Free energy of the spin-½ Heisenberg antiferromagnet on the dice lattice at T = 3

The infinite dice lattice has sites A, B and C in each cell (x,y). The bonds are A–B, A–B(−1,0), A–B(0,−1), B–C, B–C(−1,0), B–C(0,−1) and their translates, where a bare letter means cell 0. Each site has Pauli matrices σ = (X, Y, Z), and H is the sum of σᵢ·σⱼ over bonds. Bound f = −T ln tr e^(−H/T) per site.

Bounds are rounded outwards (lower ones down, upper ones up). Gaps and their scale Δ come from the printed numbers, and Δ is rounded up.

Cover the lattice with copies of a tile of N sites. The product of their Gibbs states gives Nf ≤ −T ln tr e^(−H_tile/T) + ⟨cut bonds⟩ (Gibbs–Bogoliubov). For a lower bound, put bonds related by H's symmetries in one class, and divide each coupling in the tile by the share of its class that the tiles keep. H is then the mean of that tiling's symmetric images, and as f is concave in H, Nf is at least the scaled tile's free energy.

The tile 1 = A, 2 = B, 3 = C has these levels.
total spin 1/2: −4, 0
total spin 3/2: 2
The trace is 2e^(4/3) + 2 + 4e^(−2/3) ≈ 11.641, and the cut bonds average zero, so f ≤ −2.4545. Scaling 1–2, 2–3 by 3 makes the trace 2e^(4) + 2 + 4e^(−2) ≈ 111.74, so f ≥ −4.7162.

The tile 1 = B(0,−1), 2 = C(0,−1), 3 = A, 4 = B, 5 = C, 6 = A(0,1), repeated by (1,0) and (0,2), has these levels.
total spin 0: −8, −3 − √17, −4, 0, −3 + √17
total spin 1: the characteristic polynomial has the factor E³ + 8E² − 20E − 32, and the levels are −9.719, −4 (×3), −1.148, 0 (×2), 2, 2.867
total spin 2: −2√5, 0, 2, 4, 2√5
total spin 3: 6
With them unrounded, the trace is 3e^(3.24) + e^(8/3) + e^(2.37) + 5e^(1.49) + 10e^(4/3) + … ≈ 187.6, so f ≤ −2.6171. Scaling 1–2, 1–3, 2–4, 3–4, 4–5, 4–6 by 2 makes the trace 3e^(6.479) + e^(16/3) + e^(4.75) + 5e^(2.98) + 10e^(8/3) + … ≈ 2542, so f ≥ −3.9204.

These are the bounds from the most compact tiles found, with times that leave out that search.
N | bonds kept | f ≥ | f ≤ | time
3 | 2 of 6 | −4.7162 | −2.4545 | 0.01 s
6 | 6 of 12 | −3.9204 | −2.6171 | 0.02 s
9 | 11 of 18 | −3.6545 | −2.7300 | 0.08 s
12 | 16 of 24 | −3.5360 | −2.7814 | 4 s

Now order the sites by y, then x, then letter. Give each a shield, a few earlier sites, and let h be its bonds to earlier sites. By strong subadditivity, f is at least the mean over sites of ⟨h⟩ − T[S(site and shield) − S(shield)]. Each term alone is at least −T ln λmax(R), where R is e^(−h/T) traced over the site.
A has the earlier neighbours B(−1,0), B(0,−1), and R has eigenvalues 2.000, 3.214 (×3). Its shield then grows by C(−1,0), C(0,−1), B(1,−1), C(1,−1).
B has the earlier neighbours A, C(−1,0), C(0,−1), and R has eigenvalues 2.434 (×4), 4.431 (×4). Its shield then grows by B(1,−1), C(1,−1), B(2,−1).
C has the earlier neighbour B, and R = 2.434. Its shield then grows by C(1,−1), B(2,−1), B(1,−1), C(2,−1), C(−1,0).
So −ln(3.214 × 4.431 × 2.434) gives f ≥ −3.55. The Markov entropy decomposition instead minimizes that mean over density matrices that agree wherever their images under H's symmetries overlap, with shields grown to k sites. Its gap to the best tiling's f ≤ −2.7814 is given relative to Δ = 1.14, the most that the best lower bound lets f lie below −T ln 2.
k | unknown averages | f ≥ | gap/Δ | time
1 | 7 | −3.5429 | 67% | 0.3 s
2 | 8 | −3.4412 | 58% | 0.3 s
3 | 18 | −3.3723 | 52% | 0.4 s
4 | 50 | −3.2460 | 41% | 0.6 s
5 | 230 | −3.2350 | 40% | 3 s
6 | 903 | −3.2154 | 38% | 25 s

These are some uncertified averages in the density matrices that attain those bounds, with a dash where none of them holds the sites.
average | k = 1 | k = 2 | k = 6
⟨XX⟩ on A, B | −0.455 | −0.434 | −0.373
⟨ZZ⟩ on B(−1,0), B(0,−1) | 0.333 | 0.333 | 0.167
⟨ZZ⟩ on A, C(−1,0) | 0.333 | 0.301 | 0.170
⟨ZZ⟩ on C(−1,0), C(0,−1) | 0.333 | 0.208 | 0.124
⟨ZZ⟩ on B, C(1,−1) | – | −0.396 | −0.114

With translations as the only lattice symmetry, k = 5 gives −3.2395. For comparison, the high-temperature series −T ln 2 − 3T⁻¹ − 2T⁻² + (9/2)T⁻³ is no bound. It is set beside the bounds on f here.
T | k = 5 ≥ | tiles ≤ | series
12 | −8.582 | −8.492 | −8.579
6 | −4.712 | −4.516 | −4.694
3 | −3.235 | −2.781 | −3.135
3/2 | −3.030 | −2.200 | −2.595
3/4 | −3.091 | −2.037 | 2.591